A one-dimensional mixture of two Bose gases and two Fermi gases with contact repulsion

Spinless particles fill an infinite line, with ħ = 1, total density 1 and pair potentials λc δ(x − x′). We bound the ground-state energy per particle, E, at λ = 0.05, 0.2, 0.5 and 10.

Species | Density | Mass | c with A | c with B | c with C | c with D
A (boson) | 0.5 | 1 | 4 | 2 | 3 | 2
B (boson) | 0.2 | 1 | 2 | 2 | 1 | 2
C (fermion) | 0.2 | 1 | 3 | 1 | – | 1
D (fermion) | 0.1 | 1 | 2 | 2 | 1 | –

Bounds on E and e(γ) are rounded outwards (lower ones down, upper ones up). Gaps come from the printed numbers.

A Lieb–Liniger gas of density n, inverse mass μ and coupling g has the energy density μn³e(γ)/2, with γ = g/(μn). Here e rises from γ at weak coupling to π²/3, and is enclosed from its integral equation, at the unrounded γ. The lowest state of any symmetry is bosonic, so this is a lower bound for any set of species that share μ and g. Split H into such pieces, where the μ's of those that hold a species add to at most its 1/mass, and the g's of those that hold a pair to at most its λc. The pieces' energies add to a lower bound. Like fermions never meet, so their coupling counts as ∞.

λ | Piece | n | μ | g | γ | e(γ) ≥ | Energy
0.05 | ABCD | 1 | 0.17 | 0.05 | 0.294 | 0.2319 | 0.01971
0.05 | ABD | 0.8 | 0.59 | 0.05 | 0.106 | 0.09202 | 0.01390
0.05 | AC | 0.7 | 0.24 | 0.1 | 0.595 | 0.4230 | 0.01741
0.05 | C | 0.2 | 0.59 | ∞ | ∞ | 3.289 | 0.00776
0.05 | D | 0.1 | 0.24 | ∞ | ∞ | 3.289 | 0.00039
So E ≥ 0.0591.
0.2 | ABCD | 1 | 0.3 | 0.2 | 0.667 | 0.4640 | 0.06960
0.2 | ABD | 0.8 | 0.3 | 0.2 | 0.833 | 0.5547 | 0.04260
0.2 | AC | 0.7 | 0.397 | 0.4 | 1.44 | 0.8373 | 0.05701
0.2 | C | 0.2 | 0.303 | ∞ | ∞ | 3.289 | 0.00399
0.2 | D | 0.1 | 0.4 | ∞ | ∞ | 3.289 | 0.00066
So E ≥ 0.1738.
0.5 | ABCD | 1 | 0.35 | 0.5 | 1.43 | 0.8327 | 0.1457
0.5 | ABD | 0.8 | 0.27 | 0.5 | 2.31 | 1.154 | 0.0798
0.5 | AC | 0.7 | 0.38 | 1 | 3.76 | 1.533 | 0.0999
0.5 | C | 0.2 | 0.27 | ∞ | ∞ | 3.289 | 0.0036
0.5 | D | 0.1 | 0.38 | ∞ | ∞ | 3.289 | 0.0006
So E ≥ 0.329.
10 | ABCD | 1 | 0.95 | 10 | 10.5 | 2.346 | 1.1144
10 | ABD | 0.8 | 0.0483 | 10 | 259 | 3.239 | 0.0400
10 | A | 0.5 | 0.0017 | 20 | 23500 | 3.288 | 0.0003
10 | C | 0.2 | 0.05 | ∞ | ∞ | 3.289 | 0.0007
10 | D | 0.1 | 0.0017 | ∞ | ∞ | 3.289 | 3×10⁻⁶
So E ≥ 1.155. Unused coupling: AC 20.

From above, a group of species shares one Lieb–Liniger wavefunction, with μ averaged over its particles and g over its pairs. Groups that overlap are independent, and add the mean field λc n n′ for each two of their species. Separate domains divide the line; n is then the density inside one, and its energy is weighted by its share.

λ | Group | Domain (share) | n | μ | g | γ | e(γ) ≤ | Energy
0.05 | AB | 1 (1) | 0.7 | 1 | 37/245 | 0.216 | 0.1763 | 0.03024
0.05 | C | 1 (1) | 0.2 | 1 | ∞ | ∞ | 3.290 | 0.01316
0.05 | D | 1 (1) | 0.1 | 1 | ∞ | ∞ | 3.290 | 0.00165
Mean field adds 0.02500, so E ≤ 0.0701.
0.2 | AB | 1 (1) | 0.7 | 1 | 148/245 | 0.863 | 0.5702 | 0.09779
0.2 | C | 1 (1) | 0.2 | 1 | ∞ | ∞ | 3.290 | 0.01316
0.2 | D | 1 (1) | 0.1 | 1 | ∞ | ∞ | 3.290 | 0.00165
Mean field adds 0.10000, so E ≤ 0.2126.
0.5 | A | 1 (0.54) | 25/27 | 1 | 2 | 2.16 | 1.105 | 0.2368
0.5 | B | 2 (0.46) | 10/23 | 1 | 1 | 2.30 | 1.151 | 0.0218
0.5 | C | 2 (0.46) | 10/23 | 1 | ∞ | ∞ | 3.290 | 0.0622
0.5 | D | 2 (0.46) | 5/23 | 1 | ∞ | ∞ | 3.290 | 0.0078
Mean field adds 0.1087, so E ≤ 0.438.
10 | AB | 1 (0.69) | 70/69 | 1 | 1480/49 | 29.8 | 2.891 | 1.0414
10 | CD | 2 (0.31) | 30/31 | 1 | ∞ | ∞ | 3.290 | 0.4622
So E ≤ 1.504.

Method | λ = 0.05 | λ = 0.2 | λ = 0.5 | λ = 10
E ≥, pieces of one species (0.03 s per λ) | 0.0352 | 0.0754 | 0.120 | 0.223
E ≥, pieces of up to two species (0.09 s) | 0.0497 | 0.1330 | 0.244 | 0.572
E ≥, pieces of up to three species (0.1 s) | 0.0582 | 0.1700 | 0.319 | 0.919
E ≥, pieces of up to four species (0.2 s) | 0.0591 | 0.1738 | 0.329 | 1.155
E ≤, all independent | 0.0703 | 0.2155 | 0.471 | 7.224
E ≤, one group | 1.6450 | 1.6450 | 1.645 | 1.645
E ≤, all apart | 0.2085 | 0.4159 | 0.658 | 1.509
E ≤, best grouping | 0.0701 | 0.2126 | 0.438 | 1.504
best gap/upper bound | 16% | 18% | 25% | 23%